Which occupied and virtual blocks of T1 and T2 matter: 9 electrons in 7 orbitals of CH₃S···CH₃···H with C1 1.91 Å from S and 2.27 Å from H10

The reacting complex CH₃S···CH₃···H, with C1 1.91 Å from S and 2.27 Å from H10, in a straight line. Bond lengths in Å: C1–H2 1.08. We keep 9 electrons in 7 localized ROHF/cc-pVDZ orbitals of the doublet, and freeze the other 26. Filled in the mean field: 1 = sp(S), 2 = σ(C1–H2), 3 = σ(C1–S), 4 = p(S). Half filled: 5 = s(H10). Empty: 6 = σ*(C1–S), 7 = σ*(C1–H2).

H = Σ h_pq E_pq + ½ Σ (pq|rs)(E_pq E_rs − δ_qr E_ps), where E_pq = a_p†a_q + b_p†b_q, and a and b annihilate up and down electrons. Our bounds are for this finite model, defined by these rounded integrals, with h_pq = h_qp, (pq|rs) = (qp|rs) = (rs|pq) and all others zero. Repulsion integrals under 10 were replaced by their mean field. All energies are in millihartree.
h11 = −3325, h22 = −3245, h33 = −3536, h44 = −2959, h55 = −1819, h66 = −2889, h77 = −2329, h12 = −4, h13 = −246, h15 = 1, h16 = 175, h23 = −122, h25 = 31, h26 = −97, h27 = −203, h35 = −98, h36 = 32, h37 = −41, h56 = 133, h57 = 2, h67 = −15
(11|11) = 574, (11|22) = 215, (11|33) = 360, (11|44) = 458, (11|55) = 122, (11|66) = 363, (11|77) = 211, (22|22) = 699, (22|33) = 377, (22|44) = 223, (22|55) = 237, (22|66) = 393, (22|77) = 636, (33|33) = 574, (33|44) = 377, (33|55) = 177, (33|66) = 501, (33|77) = 375, (44|44) = 468, (44|55) = 128, (44|66) = 357, (44|77) = 220, (55|55) = 623, (55|66) = 188, (55|77) = 228, (66|66) = 493, (66|77) = 394, (77|77) = 633
(13|13) = 24, (14|14) = 86, (16|16) = 42, (23|23) = 16, (26|26) = 21, (27|27) = 152, (34|34) = 23, (36|36) = 127, (37|37) = 14, (46|46) = 17, (67|67) = 20
(11|15) = −12, (11|16) = 19, (11|26) = 14, (11|27) = 14, (11|35) = 26, (11|36) = −94, (11|56) = −25, (22|12) = −12, (22|13) = 15, (22|16) = −37, (22|23) = 17, (22|25) = −28, (22|36) = 110, (22|37) = 21, (33|13) = 41, (33|16) = −57, (33|23) = 22, (33|25) = −11, (33|26) = 26, (33|27) = 73, (33|35) = 31, (33|36) = 27, (33|56) = −19, (33|67) = 10, (44|13) = 18, (44|16) = −11, (44|26) = 15, (44|27) = 21, (44|35) = 25, (44|36) = −78, (44|56) = −22, (55|15) = 11, (55|16) = −11, (55|23) = −10, (55|25) = 18, (55|26) = −13, (55|35) = −35, (55|36) = 34, (55|56) = 44, (66|13) = 20, (66|16) = −37, (66|23) = 16, (66|25) = −11, (66|26) = 18, (66|27) = 87, (66|35) = 23, (66|36) = 50, (66|56) = −15, (77|12) = −10, (77|13) = 12, (77|16) = −36, (77|23) = 11, (77|25) = −24, (77|27) = −10, (77|36) = 114, (77|37) = 15
(13|16) = −29, (13|36) = −12, (14|34) = 19, (14|46) = −15, (23|26) = 16, (23|37) = 12, (23|67) = 14, (26|37) = 13, (26|67) = 18, (27|36) = 44, (34|46) = −18, (36|56) = 10, (37|67) = 15

We want the energy E of the lowest doublet to within 0.1, using only some blocks of the three-index conditions. A block takes each factor from one class of the mean field's orbitals: occupied (o), {1,2,3,4}; singly occupied (s), {5}; virtual (v), {6,7}. The variational 2-RDM (two-electron reduced density matrix) lower bound, or bootstrap, is a semidefinite program. Its unknowns are the one- and two-body moments (expectation values), and it minimizes ⟨H⟩ under conditions that the true state meets. The moments that it finds, the minimizer, need not be those of any state. They can be taken real, and averaged over spin rotations and the changes of orbitals' signs that leave H unchanged. For an open shell, averaging over rotations makes the program smaller but the bound weaker. We start with the sum rules ⟨N⟩ = 9, ⟨E_pq N⟩ = 9⟨E_pq⟩ and ⟨S²⟩ = ¾, and with ⟨O†O⟩ ≥ 0 for every O that removes two electrons (the P condition), adds two (Q) or moves one (G). At each step we try further conditions, shortlist them, and from that list keep the cheapest that meets the target, or else the cheapest that gains at least two thirds as much as the best. A new block can be a matrix of its own, or share one with other blocks, which adds the entries between them. If it joins the last matrix that we kept, we count only the rise in cost.

For orbital 1, say, α1 = a1†a1, β1 = b1†b1, α1′ = 1 − α1, n1 = E11, m1 = 2 − n1, q1 = n1 − 1, S1 is its spin, and z1, s1 and d1 project on zero, single and double occupation. A configuration lists the number of electrons in each orbital. The upper bound comes from a truncated configuration-interaction (CI) trial state, here multireference CISD (up to two electrons moved from 2222100 or 2202120), at −16595.965. Its main configurations, with their weights rounded down, are 2222100 97.7%, 2202120 1.1%, 2022102 0.73%, 2112111 0.18%, 0222120 0.06%, 1212120 0.05%. We build several such states with the help of full CI, which is affordable here, and pick one with a small error. Full CI also guides the search, by showing how much is left to gain. Numbers are computed in floating point unless they are called proved. Proved bounds are rounded outwards. Unproved energies and gains can be off by 1 in their last digit, as we round them so that they add up. Working uses the printed numbers, an expectation value given without working uses the unrounded moments, and a 0 may be a small number rounded.

Step 1. P, Q and G give −16597.689, which leaves a gap of 1.724. We show a few of the moments, rounded, in units of 10⁻⁴. We mostly pick ones that differ a lot from the trial state's, or that a test below depends on.
moment | meaning | trial state | minimizer
d7 | σ*(C1–H2) doubly occupied | 76 | 85
S2·S5 | spin correlation of σ(C1–H2) and s(H10) | 0 | 25
S3·S5 | spin correlation of σ(C1–S) and s(H10) | 0 | −21
S5·S6 | spin correlation of s(H10) and σ*(C1–S) | 0 | −41
S5·S7 | spin correlation of s(H10) and σ*(C1–H2) | 0 | 42
E63² | a pair from σ(C1–S) to σ*(C1–S) | −2133 | −2210
E72² | a pair from σ(C1–H2) to σ*(C1–H2) | −1720 | −1807
Against the trial state, the minimizer changes the terms of H that move no electrons by +3.15. Among the others, it saves most on moving a pair from σ(C1–H2) to σ*(C1–H2) (−1.32), then a pair from σ(C1–S) to σ*(C1–S) (−0.99), then two electrons from σ(C1–H2) and σ(C1–S) to σ*(C1–S) and σ*(C1–H2) (−0.51).

To find the numbered tests, we scan thousands of simple three-index inequalities at the minimizer, and pick a few that it breaks, favouring short ones with a large estimated gain.

Erdahl's T2 condition is ⟨O†O + OO†⟩ ≥ 0 for any sum O of products of a creator followed by two annihilators. The three-body terms cancel.
(1) This tests the spins and occupations of s(H10) and σ*(C1–H2) with the T2 operators u = E75a7 and v = n7a5, writing (u,v) for ⟨u†v + vu†⟩.
(u,u) = ⟨n7 − d7 − 2 S5·S7⟩ = 184 − 85 − 2(42) = 15
(v,v) = ⟨n7 + 2 d7⟩ = 184 + 2(85) = 354
(u,v) = ⟨−½ n7 − d7⟩ = −½(184) − 85 = −177
For O = 2u + v, (O,O) = 4(15) + 354 + 4(−177) = −294, which is impossible. The trial state gives 57.

T1 is like T2, but for products of three annihilators.
A condition's cost is its number of Lagrange multipliers: one for an equation or inequality, and r(r + 1)/2 for each spin block with r rows, which makes 3724 for P, Q and G. Its least eigenvalue is that of its matrix at the current minimizer, in the moments' units, with a row for each distinct product of operators. Its gain is the rise in the bound when we add it and solve again.
condition | cost | least eigenvalue | gain
T1 on ooo | 220 | 9770 | 0.000
T1 on oos | 157 | 4861 | 0.000
T1 on oov | 606 | −9.4 | 0.237
T1 on oss | 10 | 0.99 | 0.000
T1 on osv | 172 | −49 | 0.112
T1 on ovv | 146 | −14 | 0.238
T1 on ssv | 3 | 4.2 | 0.000
T1 on svv | 11 | 4847 | 0.000
T1 on vvv | 3 | 9780 | 0.000
T2 on o†oo | 2380 | −1.8 | 0.005
T2 on o†os | 664 | −39 | 0.033
T2 on o†ov | 2608 | −14 | 0.373
T2 on o†ss | 10 | 4.7 | 0.000
T2 on o†sv | 172 | 4846 | 0.000
T2 on o†vv | 146 | 9765 | 0.000
T2 on s†oo | 157 | 4864 | 0.000
T2 on s†os | 46 | 4942 | 0.000
T2 on s†ov | 172 | −49 | 0.111
T2 on s†ss | 1 | 5003 | 0.000
T2 on s†sv | 13 | 4936 | 0.000
T2 on s†vv | 11 | 4848 | 0.000
T2 on v†oo | 606 | 9762 | 0.000
T2 on v†os | 172 | 4844 | 0.000
T2 on v†ov | 664 | −15 | 0.444
T2 on v†ss | 3 | 5.1 | 0.000
T2 on v†sv | 46 | −49 | 0.064
T2 on v†vv | 39 | −0.15 | 0.000
We keep T2 on v†ov, and the gap falls to 1.280.

Step 2.
moment | meaning | trial state | minimizer
m2n7 | holes in σ(C1–H2) times electrons in σ*(C1–H2) | 319 | 339
S3·S5 | spin correlation of σ(C1–S) and s(H10) | 0 | −34
S5·S7 | spin correlation of s(H10) and σ*(C1–H2) | 0 | 38
E63² | a pair from σ(C1–S) to σ*(C1–S) | −2133 | −2190
E72² | a pair from σ(C1–H2) to σ*(C1–H2) | −1720 | −1757

T2′ extends T2 by letting each of its two squares add its own single annihilators, on any of the same orbitals, to O.
(2) This tests the amplitude for moving two electrons from σ(C1–S) and s(H10) to σ(C1–H2) and σ*(C1–H2) with the T2′ operators u = E57a2 and v = a2E23.
(u,u) = ⟨½ m2 + ½ n7 + ½ m2q5 − ½ m2n7 − ½ q5n7 − 2 S5·S7⟩ = ½(182) + ½(178) + ½(16) − ½(339) − ½(15) − 2(38) = −65, which is already impossible
(v,v) = ⟨m2 − z2 − 2 S2·S3⟩ = 182 − 85 − 2(−4) = 105
(u,v) = ⟨E23E75⟩ = −14
For O = 7u + v, (O,O) = 49(−65) + 105 + 14(−14) = −3276, which is impossible. The trial state gives 706.

From here on we list a block on its own only if its least eigenvalue is negative, and among the six lowest for single blocks. We try only a few shared matrices: up to five that add a block to the last matrix that we kept and, from step 3, up to two that pair new blocks of the other type, T1 or T2. Where there are more to choose from, we compare their least eigenvalues, and favour low ones. We solve with 31 conditions, and list 11.
condition | cost | least eigenvalue | gain
T1 on osv | 172 | −43 | 0.098
T1 on ovv | 146 | −9.7 | 0.237
T2 on o†os | 664 | −34 | 0.022
T2 on o†ov | 2608 | −13 | 0.303
T2 on s†ov | 172 | −43 | 0.098
T2 on v†sv | 46 | −42 | 0.060
T2 on v†ov and o†oo in one matrix | 4812 | −14 | 0.384
T2 on v†ov and o†os in one matrix | 1944 | −35 | 0.070
T2 on v†ov and o†ov in one matrix | 5168 | −13 | 0.455
T2 on v†ov and s†ov in one matrix | 812 | −44 | 0.165
T2 on v†ov and v†sv in one matrix | 366 | −45 | 0.104
We keep T2 on v†ov and o†oo in one matrix, and the gap falls to 0.896.

Step 3.
moment | meaning | trial state | minimizer
m2n7 | holes in σ(C1–H2) times electrons in σ*(C1–H2) | 319 | 336
S2·S5 | spin correlation of σ(C1–H2) and s(H10) | 0 | 38
S5·S6 | spin correlation of s(H10) and σ*(C1–S) | 0 | −59
S5·S7 | spin correlation of s(H10) and σ*(C1–H2) | 0 | 39
E65 | an electron from s(H10) to σ*(C1–S) | −17 | −73

(3) This tests the amplitude for moving an electron from s(H10) to σ*(C1–S) with the T2 operators u = E57a2 and v = E67a2.
(u,u) = ⟨½ m2 + ½ n7 + ½ m2q5 − ½ m2n7 − ½ q5n7 − 2 S5·S7⟩ = ½(186) + ½(177) + ½(11) − ½(336) − ½(10) − 2(39) = −64, which is already impossible
(v,v) = ⟨n7 + ½ m2n6 − ½ m2n7 − ½ n6n7 − 2 S6·S7⟩ = 177 + ½(57) − ½(336) − ½(37) − 2(−11) = 41
(u,v) = ⟨½ E65m2 + E75E67⟩ = ½(−11) + (−6) = −11.5
For O = 5u + v, (O,O) = 25(−64) + 41 + 10(−11.5) = −1674, which is impossible. The trial state gives 329.

(4) This tests the spins and occupations of σ(C1–H2), s(H10) and σ*(C1–H2) with the T2 operators u = a5†a2a7 and v = b5†a2b7.
(u,u) = ⟨α2α5′α7 + α2′α5α7′⟩ = ⟨¼ m2 + ¼ n7 + ¼ m2q5 − ¼ m2n7 − ¼ q5n7 − ⅓ S2·S5 + ⅓ S2·S7 − ⅓ S5·S7⟩ = ¼(186) + ¼(177) + ¼(11) − ¼(336) − ¼(10) − ⅓(38) + ⅓(−9) − ⅓(39) ≈ −21.7, which is already impossible
(v,v) = ⟨α2β5′β7 + α2′β5β7′⟩ = ⟨¼ m2 + ¼ n7 + ¼ m2q5 − ¼ m2n7 − ¼ q5n7 + ⅓ S2·S5 − ⅓ S2·S7 − ⅓ S5·S7⟩ = ¼(186) + ¼(177) + ¼(11) − ¼(336) − ¼(10) + ⅓(38) − ⅓(−9) − ⅓(39) ≈ 9.7
(u,v) = ⟨a5†b7†b5a7⟩ = ⟨−⅔ S5·S7⟩ = −⅔(39) = −26
For O = 2u + v, (O,O) = 4(−21.7) + 9.7 + 4(−26) ≈ −181, which is impossible. The trial state gives 21.3.

We solve with 32 conditions, and list 13.
condition | cost | least eigenvalue | gain
T1 on osv | 172 | −48 | 0.109
T1 on ovv | 146 | −2.2 | 0.016
T2 on o†os | 664 | −41 | 0.028
T2 on o†ov | 2608 | −1.5 | 0.015
T2 on s†ov | 172 | −48 | 0.108
T2 on v†sv | 46 | −42 | 0.069
T2 on v†ov, o†oo and o†os in one matrix | 4376 | −43 | 0.150
T2 on v†ov, o†oo and o†ov in one matrix | 10032 | −5.9 | 0.188
T2 on v†ov, o†oo and o†vv in one matrix | 1842 | −2.4 | 0.091
T2 on v†ov, o†oo and s†ov in one matrix | 2028 | −49 | 0.185
T2 on v†ov, o†oo and v†sv in one matrix | 974 | −46 | 0.117
T1 on oov and osv in one matrix | 1386 | −53 | 0.194
T1 on osv and svv in one matrix | 255 | −49 | 0.115
The last addition has cut the gain of T1 on ovv from 0.237 to 0.016. We keep T1 on oov and osv in one matrix, and the gap falls to 0.702.

Step 4.
moment | meaning | trial state | minimizer
m2m3 | holes in σ(C1–H2) times holes in σ(C1–S) | 25 | 49
m2n6 | holes in σ(C1–H2) times electrons in σ*(C1–S) | 31 | 58
q5n6 | excess electrons in s(H10) times electrons in σ*(C1–S) | −3 | 10
E65 | an electron from s(H10) to σ*(C1–S) | −17 | −59
E62E73 | electrons from σ(C1–H2) to σ*(C1–S) and from σ(C1–S) to σ*(C1–H2) | −37 | −72
Against the trial state, the minimizer changes the terms of H that move no electrons by +1.98. Among the others, it saves most on moving two electrons from σ(C1–H2) and σ(C1–S) to σ*(C1–S) and σ*(C1–H2) (−0.41), then an electron from s(H10) to σ*(C1–S) (−0.29), then a pair from σ(C1–S) to σ*(C1–S) (−0.29).

(5) This tests the amplitude for moving an electron from s(H10) to σ*(C1–S) with the T2 operators u = b6†a5b5, v = b6†b5a6 and w = β6a5.
(u,u) = ⟨α5β5β6′ + α5′β5′β6⟩ = ⟨½ + ½ q5 − ½ s5 − ½ q5n6⟩ = 5000 + ½(4) − ½(9989) − ½(10) = 2.5
(v,v) = ⟨β5α6β6′ + β5′α6′β6⟩ = ⟨½ n6 − d6 − ⅔ S5·S6⟩ = ½(306) − 142 − ⅔(−3) = 13
(w,w) = ⟨α5β6 + α5′β6⟩ = ⟨½ n6⟩ = ½(306) = 153
(u,v) = ⟨−a6†a5β5 + a6†a5β6⟩ = ⟨−½ E65 + ½ E65n6 + ½ E65m5⟩ = −½(−59) + ½(0) + ½(−27) = 16
(u,w) = ⟨−b6†b5α5⟩ = ⟨−½ E65 + ½ E65m5⟩ = −½(−59) + ½(−27) = 16
(v,w) = ⟨a5†b6†b5a6⟩ = ⟨−⅔ S5·S6⟩ = −⅔(−3) = 2
For O = 9u − 6v − w, (O,O) = 81(2.5) + 36(13) + 153 − 108(16) − 18(16) + 12(2) = −1168.5, which is impossible. The trial state gives 624.

We solve with 30 conditions, and list 11.
condition | cost | least eigenvalue | gain
T1 on oss | 10 | −3.0 | 0.005
T1 on ovv | 146 | −3.0 | 0.027
T2 on o†os | 664 | −1.9 | 0.004
T2 on o†ov | 2608 | −1.9 | 0.023
T1 on oov, osv and oos in one matrix | 1045 | −4.3 | 0.016
T1 on oov, osv and oss in one matrix | 202 | −9.9 | 0.070
T1 on oov, osv and ovv in one matrix | 994 | −11 | 0.127
T1 on oov, osv and ssv in one matrix | 99 | −1.4 | 0.003
T1 on oov, osv and svv in one matrix | 223 | −5.5 | 0.015
T2 on o†os and o†ov in one matrix | 5832 | −8.9 | 0.046
T2 on o†ov and s†ov in one matrix | 4060 | −6.6 | 0.048
The last addition has raised the gain of T1 on ovv from 0.016 to 0.027. We keep T1 on oov, osv and ovv in one matrix, and the gap falls to 0.575.

Step 5. The unit is now 10⁻⁵.
moment | meaning | trial state | minimizer
d6 | σ*(C1–S) doubly occupied | 1331 | 1398
s5 | s(H10) singly occupied | 99977 | 99915
n6n7 | electrons in σ*(C1–S) times electrons in σ*(C1–H2) | 232 | 417
E65 | an electron from s(H10) to σ*(C1–S) | −171 | −503
E62E73 | electrons from σ(C1–H2) to σ*(C1–S) and from σ(C1–S) to σ*(C1–H2) | −365 | −745

(6) This tests the amplitude for moving an electron from s(H10) to σ*(C1–S) with the T2 operators u = b6†a5b5, v = b6†b5a6 and w = b7†b5a7.
(u,u) = ⟨α5β5β6′ + α5′β5′β6⟩ = ⟨½ + ½ q5 − ½ s5 − ½ q5n6⟩ = 50000 + ½(23) − ½(99915) − ½(0) = 54
(v,v) = ⟨β5α6β6′ + β5′α6′β6⟩ = ⟨½ n6 − d6 − ⅔ S5·S6⟩ = ½(3013) − 1398 − ⅔(−16) ≈ 119
(w,w) = ⟨β5α7β7′ + β5′α7′β7⟩ = ⟨½ n7 − d7 − ⅔ S5·S7⟩ = ½(1746) − 766 − ⅔(8) ≈ 102
(u,v) = ⟨−a6†a5β5 + a6†a5β6⟩ = ⟨−½ E65 + ½ E65n6 + ½ E65m5⟩ = −½(−503) + ½(−61) + ½(−235) = 103.5
(u,w) = ⟨a7†b6†b7a5⟩ = ⟨⅙ E65n7 + ⅓ E75E67⟩ = ⅙(−106) + ⅓(67) ≈ 4.7
(v,w) = ⟨−a6†b7†b6a7⟩ = ⟨⅔ S6·S7⟩ = ⅔(−117) = −78
For O = u − v − w, (O,O) = 54 + 119 + 102 − 2(103.5) − 2(4.7) + 2(−78) ≈ −97, which is impossible. The trial state gives 90.

We solve with 29 conditions, and list 9.
condition | cost | least eigenvalue | gain
T2 on o†os | 664 | −21 | 0.005
T2 on o†ov | 2608 | −1.6 | 0.000
T1 on oov, osv, ovv and ooo in one matrix | 1596 | −45 | 0.089
T1 on oov, osv, ovv and oos in one matrix | 1325 | −30 | 0.023
T1 on oov, osv, ovv and oss in one matrix | 266 | −51 | 0.041
T1 on oov, osv, ovv and svv in one matrix | 291 | −25 | 0.013
T1 on oov, osv, ovv and vvv in one matrix | 131 | −20 | 0.036
T2 on o†ov and s†ov in one matrix | 4060 | −60 | 0.015
T2 on o†os and o†ov in one matrix | 5832 | −23 | 0.013
We keep T1 on oov, osv, ovv and ooo in one matrix, and the gap falls to 0.486.

Step 6. The unit is now 10⁻⁴.
moment | meaning | trial state | minimizer
n6 | electrons in σ*(C1–S) | 287 | 299
m3n6 | holes in σ(C1–S) times electrons in σ*(C1–S) | 499 | 513
n6n7 | electrons in σ*(C1–S) times electrons in σ*(C1–H2) | 23 | 38
E62E56 | electrons from σ(C1–H2) to σ*(C1–S) and from σ*(C1–S) to s(H10) | −2 | −25
E62E73 | electrons from σ(C1–H2) to σ*(C1–S) and from σ(C1–S) to σ*(C1–H2) | −37 | −70

(7) This tests the amplitude for moving an electron from σ(C1–H2) to s(H10) with the T2 operators u = E26a3 and v = E56a3.
(u,u) = ⟨m3 − ½ m2m3 + ½ m2n6 − ½ m3n6 − 2 S2·S6⟩ = 267 − ½(32) + ½(45) − ½(513) − 2(5) = 7
(v,v) = ⟨½ m3 + ½ n6 + ½ m3q5 − ½ m3n6 − ½ q5n6 − 2 S5·S6⟩ = ½(267) + ½(299) + ½(−1) − ½(513) − ½(−2) − 2(0) = 27
(u,v) = ⟨½ E52m3 + E62E56⟩ = ½(11) + (−25) = −19.5
For O = 2u + v, (O,O) = 4(7) + 27 + 4(−19.5) = −23, which is impossible. The trial state gives 43.

We solve with 28 conditions, and list 8.
condition | cost | least eigenvalue | gain
T2 on o†os | 664 | −2.2 | 0.004
T1 on oov, osv, ovv, ooo and oos in one matrix | 1669 | −3.5 | 0.066
T1 on oov, osv, ovv, ooo and oss in one matrix | 346 | −2.0 | 0.019
T1 on oov, osv, ovv, ooo and ssv in one matrix | 171 | −1.4 | 0.006
T1 on oov, osv, ovv, ooo and svv in one matrix | 375 | −1.2 | 0.012
T1 on oov, osv, ovv, ooo and vvv in one matrix | 171 | −1.5 | 0.022
T2 on o†ov and s†ov in one matrix | 4060 | −4.8 | 0.009
T2 on o†os and o†ss in one matrix | 802 | −2.4 | 0.005
We keep T1 on oov, osv, ovv, ooo and oos in one matrix, and the gap falls to 0.420.

Step 7. The unit is now 10⁻⁵.
moment | meaning | trial state | minimizer
d6 | σ*(C1–S) doubly occupied | 1331 | 1388
m4 | holes in p(S) | 37 | 84
s5 | s(H10) singly occupied | 99977 | 99926
E62E56 | electrons from σ(C1–H2) to σ*(C1–S) and from σ*(C1–S) to s(H10) | −17 | −224
E72E63 | electrons from σ(C1–H2) to σ*(C1–H2) and from σ(C1–S) to σ*(C1–S) | −7241 | −7522
Against the trial state, the minimizer changes the terms of H that move no electrons by +1.26. Among the others, it saves most on moving two electrons from σ(C1–H2) and σ(C1–S) to σ*(C1–S) and σ*(C1–H2) (−0.31), then a pair from σ(C1–H2) to σ*(C1–H2) (−0.23), then a pair from σ(C1–S) to σ*(C1–S) (−0.21).

(8) This tests the amplitude for moving two electrons from σ(C1–H2) and σ*(C1–S) to σ(C1–S) and σ*(C1–H2) with the T2 operators u = b6†a6a7, v = b5†a2a7 and w = b3†a2a6.
(u,u) = ⟨α6β6′α7 + α6′β6α7′⟩ = ⟨½ n6 − d6 + ⅔ S6·S7⟩ = 30
(v,v) = ⟨α2β5′α7 + α2′β5α7′⟩ = ⟨¼ m2 + ¼ n7 + ¼ m2q5 − ¼ m2n7 − ¼ q5n7 + ⅓ S2·S5 + ⅓ S2·S7 + ⅓ S5·S7⟩ = 39
(w,w) = ⟨α2β3′α6 + α2′β3α6′⟩ = ⟨½ m2 − ¼ m2m3 − ¼ m2n6 + ¼ m3n6 + ⅓ S2·S3 + ⅓ S2·S6 + ⅓ S3·S6⟩ = 1936
(u,v) = ⟨−a6†b5†b6a2⟩ = ⟨−⅙ E52n6 − ⅓ E62E56⟩ = 30
(u,w) = ⟨a7†b3†b6a2⟩ = ⟨⅙ E32E76 + ⅓ E72E36⟩ = 225
(v,w) = ⟨−a6†b5†b3a7⟩ = ⟨−⅓ E53E67 − ⅙ E63E57⟩ = 6
For O = 8u − 4v − w, (O,O) = 64(30) + 16(39) + 1936 − 64(30) − 16(225) + 8(6) = −992, which is impossible. The trial state gives 1100.

We solve with 26 conditions, and list 7.
condition | cost | least eigenvalue | gain
T2 on o†os | 664 | −20 | 0.003
T1 on oov, osv, ovv, ooo, oos and oss in one matrix | 410 | −21 | 0.026
T1 on oov, osv, ovv, ooo, oos and ssv in one matrix | 203 | −14 | 0.007
T1 on oov, osv, ovv, ooo, oos and svv in one matrix | 445 | −6.4 | 0.007
T1 on oov, osv, ovv, ooo, oos and vvv in one matrix | 203 | −13 | 0.017
T2 on o†ov and s†ov in one matrix | 4060 | −41 | 0.007
T2 on o†os and o†ov in one matrix | 5832 | −22 | 0.005
We keep T1 on oov, osv, ovv, ooo, oos and oss in one matrix, and the gap falls to 0.394.

We stop here, at our limit of seven steps.

These seven additions cost 11531, and fall short of the target. Leaving out each matrix in turn would lose 0.044 and 0.502. For comparison, P, Q and G would leave 0.372 with all of T1 at a cost of 6958, or 0.076 with all of T2′ at a cost of 74781.

For the member of the multiplet with Sz = S, which S₊ annihilates, instead of the average over rotations, P, Q and G alone would cost 10675 and leave an energy gap of 1.242.

For the conditions that we kept, the Lagrange multipliers write H as a constant plus terms with nonnegative expectation values (a sum-of-squares certificate, too long to print). Rounding them and the trial state, checking in exact arithmetic and rounding the result outwards proves −16596.360 ≤ E ≤ −16595.965.
Evaluating the certificate in the trial state shows where the remaining gap is, rounded so as to add up: 0.009 in P, 0.065 in Q, 0.203 in G, 0.026 in T2 on v†ov and o†oo in one matrix and 0.091 in T1 on oov, osv, ovv, ooo, oos and oss in one matrix. Full CI gives −16596.023, so 0.058 of the gap is the trial state's own error.